Temple's bound for He₄H₂⁹⁺ as a piece of the face-centred cubic lattice

Nuclei 1–6, of charges 2, 2, 2, 2, 1, 1, are fixed at (0,1,0), (0,1,2), (1,0,0), (1,0,2), (1,1,1) and (2,2,1), in units of 1.2/√2. An electron in ℝ³, at distances r₁, …, r₆ from them, has H = −½Δ − 2/r₁ − 2/r₂ − 2/r₃ − 2/r₄ − 1/r₅ − 1/r₆ in atomic units. We enclose its ground energy E from a trial function's mean ⟨H⟩ and variance σ².

Bounds are rounded outwards (lower ones down, upper ones up), and gaps come from the printed numbers. Each basis's ⟨H⟩ and Eckart's numerator are rounded up, and ρ and Eckart's denominator down.

The point group C₂v makes the sites within {1–4} equivalent. The distances, which the sums use unrounded, are
site | to 1 | to 2 | to 3 | to 4 | to 5 | to 6 | others' charge/distance, summed | ⟨H⟩ in its 1s orbital
1 | 0 | 1.70 | 1.2 | 2.08 | 1.2 | 2.08 | 5.12 | −7.04
5 | 1.2 | 1.2 | 1.2 | 1.2 | 0 | 1.2 | 7.50 | −6.50
6 | 2.08 | 2.08 | 2.08 | 2.08 | 1.2 | 0 | 4.68 | −4.83

The ground state has no node, so the group leaves it unchanged, and all trial functions below are invariant too. If ρ is at most the next level of that symmetry, then ⟨(H−E)(H−ρ)⟩ ≥ 0, so E ≥ ⟨H⟩ − σ²/(ρ − ⟨H⟩) once ⟨H⟩ < ρ. Birman–Schwinger with N Sturmian shells on each of the 6 sites and a bounded tail certifies these floors under the first three such levels:
N | lowest | second | third | time
2 | −11.2 | −8.42 | −8.00 | 10 ms
4 | −8.48 | −6.10 | −5.23 | 20 ms
6 | −8.31 | −5.89 | −4.98 | 40 ms
8 | −8.27 | −5.86 | −4.95 | 0.1 s
12 | −8.26 | −5.85 | −4.93 | 1.6 s
13 | −8.251 | −5.840 | −4.925 | 2.0 s
So take ρ = −5.84.

As a first trial function u, add up
6e^(−1.5rᵢ²) + 6e^(−10rᵢ²) for i = 1–4;
e^(−0.3r₅²) + 10e^(−1.5r₅²) + 2e^(−10r₅²);
e^(−10r₆²).
With T = −½Δ and V = T − H, normalized u has ⟨T⟩ = 1.48, ⟨V⟩ = 9.56, ‖Tu‖² = 8.69, 2⟨Tu,Vu⟩ = 42.03 and ⟨V²⟩ = 102.31. So ⟨H⟩ is in [−8.09, −8.08] and σ² = ‖Hu‖² − ⟨H⟩² ≈ 8.69 − 42.03 + 102.31 − 65.35, from unrounded integrals, is at most 3.64, which gives E ≥ −8.09 − 3.64/2.24 ≥ −9.72.

Now give each site Gaussians with exponents 0.08×2.5ʲ, j = 0–31 for s, 1–10 for p, 1–6 for d and 2–4 for f, and keep their combinations of that symmetry; the interval integrals take 7.0 s. Temple uses the Ritz vector, and Lehmann's bound is Temple's maximized over the basis, which grows in j or in angular momentum, whichever gives the smaller σ². The split is the percentage of σ² within 0.06 of a site, from 0.06 to 0.6, and beyond 0.6 (uncertified).
basis | size | ⟨H⟩ | σ² ≤ | split | Temple | Lehmann | its gap/(−E)
s, j≤3 | 12 | −7.958 | 4.36 | 31/52/17 | −10.02 | −9.38 | 17%
s, j≤6 | 21 | −8.122 | 3.20 | 68/21/11 | −9.53 | −8.88 | 9.2%
s, j≤10 | 33 | −8.128 | 1.18 | 44/26/30 | −8.65 | −8.50 | 4.5%
sp, j≤10 | 83 | −8.242 | 0.519 | 93/4/3 | −8.46 | −8.37 | 1.6%
sp, j≤15 | 98 | −8.2420 | 0.0832 | 64/19/17 | −8.277 | −8.269 | 0.33%
sp, j≤20 | 113 | −8.2420 | 0.0360 | 17/44/39 | −8.257 | −8.255 | 0.16%
spd, j≤20 | 167 | −8.24417 | 0.00670 | 80/12/8 | −8.2470 | −8.2467 | 0.031%
spd, j≤25 | 182 | −8.244173 | 0.00212 | 36/39/25 | −8.24506 | −8.24484 | 0.0081%
spdf, j≤25 | 215 | −8.244203 | 0.000876 | 66/19/15 | −8.24457 | −8.24452 | 0.0038%
spdf, j≤31 | 233 | −8.244203 | 0.000376 | 21/43/36 | −8.24436 | −8.24432 | 0.0014%
In the last row Temple's bound is 0.000376/2.40 ≈ 0.00016 under ⟨H⟩, and beats the Sturmian floor −8.251.

Raising the top exponent from 763 to 74506 divides σ² by 6.2 and lifts Temple's bound by 0.18, while the unrounded ⟨H⟩ moves by 2×10⁻⁵. A missing cusp costs variance in proportion to (charge × ψ)² at the site. The best ψ has |ψ| = 0.68 at {1–4}, |ψ| = 0.64 at {5} and |ψ| = 0.060 at {6}, which, counting every site, predicts shares of 95%, 5% and <1%; within 0.06 of the sites, the row sp, j≤10 has 95%, 5% and <1%. In the row s, j≤6, Lehmann's vector cuts Temple's error, measured from −8.244203, 2.0-fold although only 66% of it is the wanted state; 32% is the last row's second Ritz state, at −5.83.

Leaving out some of the 233 functions moves the two unrounded bounds as follows:
left out | ⟨H⟩ rises by | Lehmann falls by
j>10 | 2.4×10⁻⁵ | 0.098
exponents up to 0.2 | 3.1×10⁻⁷ | 2.4×10⁻⁶
p | 0.0064 | 0.034
d | 0.0010 | 0.0053
f | 3.0×10⁻⁵ | 0.00031
those on {1–4} | 0.15 | 0.17
those on {5} | 0.011 | 0.011
those on {6} | 9.2×10⁻⁵ | 0.00016

The second level's floor from N = 2, −8.42, is under E itself and can't serve as ρ. With ρ = −6.1 from N = 4, Temple's last gap would be 0.00018 in place of 0.00016. Ignoring symmetry, ρ couldn't exceed the first excited level, about −7.250 (uncertified), which would widen the gap at least 2.4-fold. Lehmann's method with two levels under ρ = −4.93 gives E ≥ −8.24429. Its floor for the second level of this symmetry, with the second Ritz value, puts that level in [−5.83487, −5.83452], which is [2.40933, 2.40977] above E. By Eckart's inequality, at most (⟨H⟩ − E)/(ρ − E) ≤ 8.7×10⁻⁵/2.40 ≤ 3.7×10⁻⁵ of the last Ritz vector's squared norm lies outside the true state. Altogether −8.24429 ≤ E ≤ −8.244203.